Anticommutation bounds for Ising bonds with mixed axes in a field on a 9-site fragment of the triangular lattice

With Pauli matrices X, Y, Z on 9 sites, H is the sum of
−XᵢXⱼ on i–j = 1–3, 2–3, 3–4, 3–5, 5–6, 6–7, 6–8, 6–9
−ZᵢZⱼ on i–j = 1–2, 2–4, 7–9, 8–9
−2Zᵢ on every site
Bound its lowest eigenvalue E₀.

Bounds, including those on the stars' eigenvalues, are rounded outwards (lower ones down, upper ones up). Percentages come from the printed bounds.

The 21 terms alone give E₀ ≥ −12×1 − 9×2 = −30. If strings P anticommute in pairs, (Σ cP)² = Σ c². Split H into such groups, and add up their minima:
  −X₁X₃ − 2Z₁ ≥ −√5
  −X₂X₃ − 2Z₂ ≥ −√5
  −X₃X₄ − 2Z₄ ≥ −√5
  −X₃X₅ − 2Z₃ ≥ −√5
  −X₅X₆ − 2Z₆ ≥ −√5
  −X₆X₇ − 2Z₇ ≥ −√5
  −X₆X₈ − 2Z₈ ≥ −√5
  −X₆X₉ − 2Z₉ ≥ −√5
  the 5 terms left, one by one, ≥ −6
So E₀ ≥ −8×√5 − 4×1 − 2 ≥ −23.889.

Halving some terms between two groups does better:
  −0.5X₁X₃ − Z₁Z₂ ≥ −√1.25
  −0.5X₁X₃ − 2Z₁ ≥ −√4.25
  −X₂X₃ − 2Z₂ ≥ −√5
  −0.5X₃X₄ − Z₂Z₄ ≥ −√1.25
  −0.5X₃X₄ − 2Z₄ ≥ −√4.25
  −X₃X₅ − 2Z₃ ≥ −√5
  −0.5X₅X₆ − 2Z₅ ≥ −√4.25
  −0.5X₅X₆ − 2Z₆ ≥ −√4.25
  −0.5X₆X₇ − Z₇Z₉ ≥ −√1.25
  −0.5X₆X₇ − 2Z₇ ≥ −√4.25
  −X₆X₈ − 2Z₈ ≥ −√5
  −0.5X₆X₉ − Z₈Z₉ ≥ −√1.25
  −0.5X₆X₉ − 2Z₉ ≥ −√4.25
So E₀ ≥ −4×√1.25 − 6×√4.25 − 3×√5 ≥ −23.550.

Or split H into stars, each with the field on a site and half of each of its bonds. Their lowest eigenvalues are at least −2.55 for {1,4,7,8}, −3.042 for {2,9}, −2.829 for {3,6} and −2.237 for {5}, so E₀ ≥ −24.179.

From above, take a stabilizer state with Z₁ = Z₂ = Z₃ = Z₄ = Z₅ = Z₆ = Z₇ = Z₈ = Z₉ = +1. Then Z₁Z₂ = Z₁·Z₂ = +1, Z₂Z₄ = Z₂·Z₄ = +1, Z₇Z₉ = Z₇·Z₉ = +1 and Z₈Z₉ = Z₈·Z₉ = +1. The other 8 terms average 0, as each anticommutes with one of these (X₁X₃ with Z₁, X₂X₃ with Z₂, X₃X₄ with Z₃, X₃X₅ with Z₃, X₅X₆ with Z₅, X₆X₇ with Z₆, X₆X₈ with Z₆, X₆X₉ with Z₆). So E₀ ≤ −9×2 − 4×1 = −22.

Diagonalization certifies −22.83348 ≤ E₀ ≤ −22.83347. Relative to that upper bound, the groups are 3.1% off, the stars 5.9% and the stabilizer state 3.7%. A moment bound minimizes ⟨H⟩ requiring only ⟨O†O⟩ ≥ 0, for O in the span of 1 and:
  the 27 single Paulis (43 moments after symmetry): E₀ ≥ −23.090, 1.1% off
  the 21 terms, knowing only which anticommute (Lovász): E₀ ≥ −23.410, 2.5% off
  the terms, with their true products (58 moments): E₀ ≥ −23.256, 1.9% off
  + all strings on a site or bond (370 moments, 0.3 s): E₀ ≥ −22.83369, <0.001% off
  + products of touching terms (468 moments, 0.5 s): E₀ ≥ −22.83353, <0.001% off
  + products of any two terms (956 moments, 3 s): E₀ ≥ −22.83348, <0.001% off

Uncertified means of each type of term:
term | Lovász | last relaxation | a ground state
XX | 0.342 | 0.213 | 0.213
ZZ | 0.940 | 0.963 | 0.963
Z | 0.940 | 0.960 | 0.960